Temple and Schur bounds for Fe₃Cr₂ as a 5-site fragment of the face-centred cubic lattice

Sites 1, 2, 3 are Fe³⁺ (s = 5/2); sites 4, 5 are Cr³⁺ (s = 3/2). H = Σ J Sᵢ·Sⱼ over 5 bonds (model values, cm⁻¹):
J = 80 on 1–3
J = 18 on 4–5
J = 12 on 3–4
J = 10 on 1–4, 2–4
Bound E(S), the lowest energy of total spin S, and find the ground state's spin.

Bounds are rounded outwards (lower ones down, upper ones up), and the squared elements w and the terms of Schur's sum are rounded up. Errors and differences come from the printed numbers.

With S(…) summing spins, H is H₀ = 80 S₁·S₃ + 10 S(1,2,3,5)·S₄ plus V = 2 S₃·S₄ + 8 S₄·S₅. If S(1,3), S(1,3,5) and S(1,2,3,5) have spins a, b and c, H₀ has Kambe's levels ε = 40 a(a+1) − 5 c(c+1) + 5 S(S+1) − 718.75. Piece by piece,
  2 S₄·S(3,5) ≥ −2×(3/2)×(4 + 1) = −15
  6 S₄·S₅ ≥ −6×(3/2)×(3/2 + 1) = −22.5
Pairs in several pieces get their full J: 6 + 2 = 8 on 4–5. So V ≥ −15 − 22.5 = −37.5.

By Weyl, a sector's nth level is at least its nth ε − 37.5; ρ is this bound for n = 2. Its first Kambe state has ⟨H⟩ = η ≥ E, where each bond of V adds J × projection factors × the dot product of the groups it joins. V's squared elements w to other states follow from 6j symbols, and only nonzero ones are listed. Temple gives E ≥ η − Σw/(ρ − η) if η < ρ. The Schur complement gives E ≥ L if L < ρ and Σ w/(ε − 37.5 − L) ≤ η − L.

S = 5/2, 66 multiplets: (a, b, c) = (0, 3/2, 4) at ε = −775, (0, 3/2, 3) at −735, (0, 3/2, 2) at −705, (1, 3/2, 4) at −695, …
  η = −775 + 0 + 8×(3/8)×(−15/2) = −797.5, and ρ = −772.5.
  To (0, 3/2, 3) at −735: w = 8²×2025/1792 < 72.33
  To (1, 3/2, 4) at −695: w = 2²×1575/256 < 24.61
  To (1, 5/2, 4) at −695: w = 2²×525/256 < 8.204
  To (1, 1/2, 3) at −655: w = 2²×225/128 < 7.032
  To (1, 3/2, 3) at −655: w = 2²×225/256 < 3.516
  To (1, 5/2, 3) at −655: w = 2²×25/256 < 0.3907
  Temple: E ≥ −797.5 − 116.0827/25 ≥ −802.15.
  Schur: L = −800.66 works, as 72.33/28.16 + 24.61/68.16 + 8.204/68.16 + 7.032/108.16 + 3.516/108.16 + 0.3907/108.16 ≤ 2.569 + 0.362 + 0.121 + 0.066 + 0.033 + 0.004 = 3.155 ≤ 3.16.

S = 3/2, 52 multiplets: (a, b, c) = (0, 3/2, 3) at ε = −760, (0, 3/2, 2) at −730, (0, 3/2, 1) at −710, (1, 1/2, 3) at −680, …
  η = −760 + 0 + 8×(7/24)×(−6) = −774, and ρ = −767.5.
  To (0, 3/2, 2) at −730: w = 8²×8/5 = 102.4
  To (1, 1/2, 3) at −680: w = 2²×175/72 < 9.7223
  To (1, 3/2, 3) at −680: w = 2²×343/144 < 9.5278
  To (1, 5/2, 3) at −680: w = 2²×63/16 = 15.75
  To (1, 1/2, 2) at −650: w = 2²×49/72 < 2.7223
  To (1, 3/2, 2) at −650: w = 2²×56/45 < 4.9778
  To (1, 5/2, 2) at −650: w = 2²×21/80 = 1.05
  Temple: E ≥ −774 − 146.1502/6.5 ≥ −796.49.
  Schur: L = −781.8 works, as 102.4/14.3 + 9.7223/64.3 + 9.5278/64.3 + 15.75/64.3 + 2.7223/94.3 + 4.9778/94.3 + 1.05/94.3 ≤ 7.1609 + 0.1513 + 0.1482 + 0.245 + 0.0289 + 0.0528 + 0.0112 = 7.7983 ≤ 7.8.

S = 7/2, 68 multiplets: (a, b, c) = (0, 3/2, 4) at ε = −740, (1, 5/2, 5) at −710, (0, 3/2, 3) at −700, (0, 3/2, 2) at −670, …
  η = −740 + 0 + 8×(3/8)×(−4) = −752, and ρ = −747.5.
  To (1, 5/2, 5) at −710: w = 2²×539/144 < 14.98
  To (0, 3/2, 3) at −700: w = 8²×225/112 < 128.6
  To (1, 3/2, 4) at −660: w = 2²×7/4 = 7
  To (1, 5/2, 4) at −660: w = 2²×7/12 < 2.334
  To (1, 1/2, 3) at −620: w = 2²×25/8 = 12.5
  To (1, 3/2, 3) at −620: w = 2²×25/16 = 6.25
  To (1, 5/2, 3) at −620: w = 2²×25/144 < 0.6945
  Temple: E ≥ −752 − 172.3585/4.5 ≥ −790.31, worse than Weyl's −777.5.
  Schur: L = −759.46 works, as 14.98/11.96 + 128.6/21.96 + 7/61.96 + 2.334/61.96 + 12.5/101.96 + 6.25/101.96 + 0.6945/101.96 ≤ 1.253 + 5.857 + 0.113 + 0.038 + 0.123 + 0.062 + 0.007 = 7.453 ≤ 7.46.

S = 1/2, 29 multiplets: (a, b, c) = (0, 3/2, 2) at ε = −745, (0, 3/2, 1) at −725, (1, 1/2, 2) at −665, (1, 3/2, 2) at −665, …
  η = −745 + 0 + 8×(1/12)×(−9/2) = −748, and ρ = −762.5.
  To (0, 3/2, 1) at −725: w = 8²×63/64 = 63
  To (1, 1/2, 2) at −665: w = 2²×245/64 < 15.32
  To (1, 3/2, 2) at −665: w = 2²×7/64 = 0.4375
  To (1, 5/2, 2) at −665: w = 2²×189/32 = 23.625
  To (1, 3/2, 1) at −645: w = 2²×49/64 = 3.0625
  To (1, 5/2, 1) at −645: w = 2²×21/64 = 1.3125
  Temple fails, as η ≥ ρ.
  Schur: L = −766.12 works, as 63/3.62 + 15.32/63.62 + 0.4375/63.62 + 23.625/63.62 + 3.0625/83.62 + 1.3125/83.62 ≤ 17.404 + 0.241 + 0.007 + 0.372 + 0.037 + 0.016 = 18.077 ≤ 18.12.

Diagonalization certifies −799.33232 ≤ E(5/2) ≤ −799.33231. Errors from that upper end, relative to η − E ≈ −797.5 + 799.33231 = 1.83231, with Schur and Ritz keeping the lowest Kambe states exactly:
  Weyl: ≥ −812.5 (719%)
  Temple: ≥ −802.15 (154%)
  1 state: ≥ −800.66 (72%), ≤ −797.5 (100%)
  2 states: ≥ −799.48 (8.1%), ≤ −798.79 (30%)
  3 states: ≥ −799.45 (6.4%), ≤ −798.85 (26%)
  5 states: ≥ −799.351 (1.0%), ≤ −799.242 (4.9%)
  9 states: ≥ −799.3336 (0.070%), ≤ −799.3267 (0.31%)
  17 states: ≥ −799.33234 (<0.01%), ≤ −799.33212 (0.010%)
Second-order perturbation theory, −797.5 − 72.33/40 − 24.61/80 − 8.204/80 − 7.032/120 − 3.516/120 − 0.3907/120 ≈ −799.81, is too low by 26% of η − E.

For other spins Weyl gives E(9/2) ≥ −732.5 from (0, 3/2, 4), E(11/2) ≥ −677.5 from (0, 3/2, 4), E(13/2) ≥ −582.5 from (1, 5/2, 5), and no less for the rest. So S = 5/2 is lowest, by between −781.8 + 799.33231 = 17.53231 and −774 + 799.33232 = 25.33232 cm⁻¹.